Weighted cluster bounds for the pair-hopping model on the two-leg ladder at n = 1

Spin-½ electrons move on an infinite one-dimensional lattice with sites A and B in each cell. Each cell's bonds, with the far end's cell offset in brackets, are of two types:
  α (legs): A–A(1), B–B(1), with t = 1, W = −1
  β (rungs): A–B, with t = 0.5, W = −0.25
Each site has three bonds.

  H = Σ_bonds [−t T_ij − W P_ij] + Σ_sites (U/2) q_i²,

with T_ij = Σ_σ (c†_iσ c_jσ + h.c.), q_i = n_i − 1 and P_ij = c†_i↑ c†_i↓ c_j↓ c_j↑ + h.c. Here U = −2. There is n = 1 electron per site, and e is the ground-state energy per site. How well do clusters of 2 to 8 sites bound e from below?

Bounds are rounded outwards (lower ones down, upper ones up), and levels are rounded down unless marked “about”. Unless stated otherwise, gaps and percentages come from the printed numbers.

Single bonds. Sharing each site's terms equally among its bonds writes H as a sum of two-site operators h.
  α, 2 per cell: h = −T_12 + P_12 − (1/3)(q_1² + q_2²). Its covalent and even ionic singlets form [[0, −2], [−2, 1/3]]. With N = 0 to 4 electrons the lowest levels are −2/3, −4/3, 1/6 − (1/6)√145 ≥ −1.8403, −4/3 and −2/3.
  β, 1 per cell: h = −0.5 T_12 + 0.25 P_12 − (1/3)(q_1² + q_2²). Its covalent and even ionic singlets form [[0, −1], [−1, −5/12]]. The levels are −2/3, −5/6, −5/24 − (1/24)√601 ≥ −1.2299, −5/6 and −2/3.
The minima add, so e ≥ [2 × (−1.8403) − 1.2299]/2 ≥ −2.4553.

Upper bounds come from trial states. Uncorrelated sites, filled at random so as to minimize just the on-site terms, have energy −1. A Hartree–Fock state in a doubled cell (densities that differ by up to 1.12 on equivalent sites) gives e ≤ −1.6654. Matrix-product states of bond dimension 16, 40 and 100 give e ≤ −1.7913, −1.7964 and −1.7989. A gap is the distance from a lower bound to −1.7989, relative to the energy −1 + 1.7989 = 0.7989 gained over the uncorrelated sites.

Anderson's clusters. Averaging a ground state over the lattice's symmetries keeps its energy and gives equivalent terms equal means. All sites are equivalent. So if a cluster operator h has the same total coefficient, for each type of term, as one cell of H, then 2e = ⟨h⟩, which is at least the lowest level λ of h over all sectors of particle number and Sᶻ. Particle–hole symmetry makes a chemical potential unnecessary. A cluster's means refer to the lowest state of h, or to a mixture if there are several. The table gives the lower bound on e when each total is shared equally, and when the shares are optimized. Sites are named by position, so B1 is site B of cell 1.
row | sites | shape | bonds | largest sector | equal weights | optimized | gap | seconds
(a) | A0 B0 A1 | path | 1α 1β | 9 | −2.2524 | −2.1342 | 42% | <0.1
(b) | A0 B0 A1 B1 | 4-ring | 2α 2β | 36 | −2.1084 | −2.1084 | 39% | <0.1
(c) | A0 A1 B1 A2 | star | 2α 1β | 36 | −2.0355 | −1.9550 | 20% | <0.1
(d) | A0 B0 A1 B1 A2 | 4-ring, one dangling site | 3α 2β | 100 | −1.9979 | −1.9316 | 17% | 0.2
(e) | A0 B0 A1 B1 A2 B2 | two 4-rings | 4α 3β | 400 | −1.9550 | −1.9113 | 14% | 0.2
(f) | A0 B0 A1 B1 A2 B2 A3 | two 4-rings, one dangling site | 5α 3β | 1225 | −1.9170 | −1.8717 | 9.1% | 2
(g) | A0 B0 A1 B1 A2 B2 A3 B3 | three 4-rings | 6α 4β | 4900 | −1.9025 | −1.8558 | 7.1% | 4
Optimized, (f) with 7 sites beats every equal-weight row. At equal size, optimized (c) beats (b) despite having fewer bonds.

Number the sites as listed, from 1. Row (a) has bonds α 13, β 12. Its optimized weights round to
  h = −2 T_13 − 0.5 T_12 + 2 P_13 + 0.25 P_12 − 1.59 q_1² + 0.16 q_2² − 0.57 q_3².
With 0, 1, 2, … electrons the lowest levels are about −2.00, −3.09, −4.268, −4.268, −4.268, −3.09, −2.00. The proved minimum gives e ≥ −4.2685/2 ≥ −2.1343. A separate certificate, not shown, has less rounded coefficients, and its own minimum over all particle numbers gives −2.1342.

Row (d) has bonds α 13 24 35, β 12 34. Its optimized weights round to
  h = −1.03 T_13 − 0.04 T_24 − 0.93 T_35 − 0.08 T_12 − 0.42 T_34 + 1.01 P_13 + 0.04 P_24 + 0.95 P_35 + 0.25 P_34 − 0.31 q_1² + 0.04 q_2² − 1.63 q_3² − 0.03 q_4² − 0.07 q_5².
The levels are about −2.00, −2.73, −3.81, −3.864, −3.863, −3.848, −3.863, −3.864, −3.81, −2.73, −2.00. The proved minimum gives e ≥ −3.8638/2 = −1.9319. A separate certificate with less rounded coefficients gives −1.9316.

Row (e) has bonds α 13 24 35 46, β 12 34 56. Its optimized weights round to
  h = −2(T_13 + T_24 + T_35 + T_46)/4 − 0.07(T_12 + T_56)/2 − 0.43 T_34 + 2(P_13 + P_24 + P_35 + P_46)/4 + 0.25 P_34 − 0.18(q_1² + q_2² + q_5² + q_6²)/4 − 1.82(q_3² + q_4²)/2.
The levels are about −2.00, −2.50, −3.10, −3.47, −3.76, −3.73, −3.823, −3.73, −3.76, −3.47, −3.10, −2.50, −2.00. The proved minimum gives e ≥ −3.8226/2 = −1.9113.

Row (g) has bonds α 13 24 35 46 57 68, β 12 34 56 78. In its certificate, h is the sum over rows of the coefficient times the average of the operators.
operators | equal share | mean at equal shares (uncertified) | optimized coefficient, rounded
T_ij on α bonds, total −2:
  T_13, T_24, T_57, T_68 | 2/3 | 0.73 | −0.93
  T_35, T_46 | 1/3 | 0.79 | −1.07
T_ij on β bonds, total −0.5:
  T_12, T_78 | 1/2 | 0.57 | −0.03
  T_34, T_56 | 1/2 | 0.33 | −0.47
q_i², total −2:
  q_1², q_2², q_7², q_8² | 1/2 | 0.80 | 0.02
  q_3², q_4², q_5², q_6² | 1/2 | 0.74 | −2.02
P_ij on α bonds, total 2:
  P_13, P_24, P_57, P_68 | 2/3 | −0.31 | 1
  P_35, P_46 | 1/3 | −0.17 | 1
P_ij on β bonds, total 0.25:
  P_12, P_78 | 1/2 | −0.17 | −0.02
  P_34, P_56 | 1/2 | −0.06 | 0.27
The levels are about −2.00, −2.41, −2.86, −3.08, −3.46, −3.54, −3.65, −3.665, −3.712, −3.665, −3.65, −3.54, −3.46, −3.08, −2.86, −2.41, −2.00. The proved minimum gives e ≥ −3.7117/2 ≥ −1.8559. A separate certificate with less rounded coefficients gives −1.8558. Equal weights let ⟨T_12⟩ exceed ⟨T_34⟩ by 0.24, and the optimum brings both to about 0.42.

Reweighting (g) gains 0.0467, or 45% of its gap at equal weights. By the unrounded bounds of separate runs, reweighting only q_i² gives 14% of that gain, only P_ij gives 12% and only T_ij gives 11%. Reweighting all but q_i² gives 39%, all but P_ij gives 57% and all but T_ij gives 19%.

The gap 0.0569 of (g) splits among the terms of H by the difference of their uncertified means:
term | coefficient per site | mean in the bound | in the best trial state | part of the gap
T_ij on α bonds | −1 | 0.660 | 0.614 | 0.046
T_ij on β bonds | −0.25 | 0.421 | 0.439 | −0.005
q_i² | −1 | 0.779 | 0.788 | −0.009
P_ij on α bonds | 1 | −0.299 | −0.275 | 0.024
P_ij on β bonds | 0.125 | −0.096 | −0.089 | 0.001

Result: −1.8558 ≤ e ≤ −1.7989, a gap of 7.1%. The lower bound comes from the separate certificate for row (g). The best mean-field energy found, −1.6654, is too high by 0.1335 to 0.1904.